Two bosons in a tilted box, in one dimension

Two bosons (ħ = m = 1) move in the continuum between hard walls at x = ±3, in the potential v(x) = 0.05x. They have the Gaussian repulsion w(r) = 2 exp(−4r²). E is the lowest level, and E′ the second level.

Bounds, including those on one-particle levels and Onsager's cost, are rounded outwards (lower ones down, upper ones up). Gaps come from the printed numbers.

The lowest one-particle levels are:
orbital | free wavenumber | energy to first order in v | certified at least
1 | (1/6)π | 0.137 + 0 | 0.130
2 | (1/3)π | 0.548 + 0 | 0.550
3 | (1/2)π | 1.234 + 0 | 1.234
4 | (2/3)π | 2.193 + 0 | 2.194
Dropping w gives E ≥ 2 × 0.130 = 0.260.

Onsager: w is positive definite, so the two particles with countercharges 0.4 and 0.4 at −1.25 and 0.75 have energy ≥ 0, self-terms included. In place of their repulsion, v gains 0.4w(|x + 1.25|) + 0.4w(|x − 0.75|), at a cost of ½(2 + 0.4² + 0.4²)w(0) + 0.16w(2) ≤ 2.321. The new levels give E ≥ 2 × 0.458 − 2.321 = −1.405, worse than dropping w.

A preliminary trial state gives E ≤ 0.54. Bazley's inequality w ≥ P[P(w + c)⁻¹P]⁻¹P − c holds for any projection P and shift c > 0. If P keeps the orbital products with energy under the cutoff 0.54 + c, all others stay at or above 0.54, and a finite matrix gives the bound. For the orbitals (1,1) alone, ⟨w⟩ ≈ 0.443 would become 1/6.036 − 0.1 ≈ 0.066 at c = 0.1. The cutoff 0.64 keeps one state and gives 0.325. The final trial state's main configurations in the first eight orbitals have these uncertified weights.
orbitals | energy | in that matrix's lowest state | in the final trial state
(1,1) | 2 × 0.130 = 0.260 | 1.0000 | 0.8857
(2,2) | 2 × 0.550 = 1.100 | left out | 0.0701
(1,3) | 0.130 + 1.234 = 1.364 | left out | 0.0243
(1,2) | 0.130 + 0.550 = 0.680 | left out | 0.0092
(3,3) | 2 × 1.234 = 2.468 | left out | 0.0053
(2,4) | 0.550 + 2.194 = 2.744 | left out | 0.0024
(4,4) | 2 × 2.194 = 4.388 | left out | 0.0010
all others | – | under 0.0005 | 0.0020

Rayleigh–Ritz gives upper bounds, and gaps are relative to w's effect, 0.279.
c | cutoff | states | lower | upper | gap | time
0.1 | 0.64 | 1 | 0.32 | 0.71 | 140% | 20 ms
0.7 | 1.24 | 3 | 0.46 | 0.62 | 57% | 20 ms
3 | 3.54 | 9 | 0.528 | 0.552 | 8.6% | 20 ms
10 | 10.54 | 29 | 0.5385 | 0.5401 | 0.57% | 20 ms
30 | 30.54 | 85 | 0.539081 | 0.539100 | 0.0068% | 30 ms
So 0.539081 ≤ E ≤ 0.539100. The trial state has ⟨w⟩ ≈ 0.159 and largest natural occupations 1.832, 0.150, 0.016, 0.002.

The same method encloses the other states.
state | bound without w | main orbitals and weight | lower | upper | minus E
second level | 0.680 | (1,2), 90% | 1.086143 | 1.086168 | [0.547043, 0.547087]
third level | 1.100 | (2,2), 79% | 1.433689 | 1.433746 | [0.894589, 0.894665]

Other repulsions give:
w | E | E′ − E
0.2 exp(−4r²) | [0.30233, 0.30234] | [0.43228, 0.43230]
0.5 exp(−4r²) | [0.35856, 0.35858] | [0.45117, 0.45121]
exp(−4r²) | [0.43511, 0.43513] | [0.48403, 0.48408]
3 exp(−4r²) | [0.60189, 0.60191] | [0.59814, 0.59819]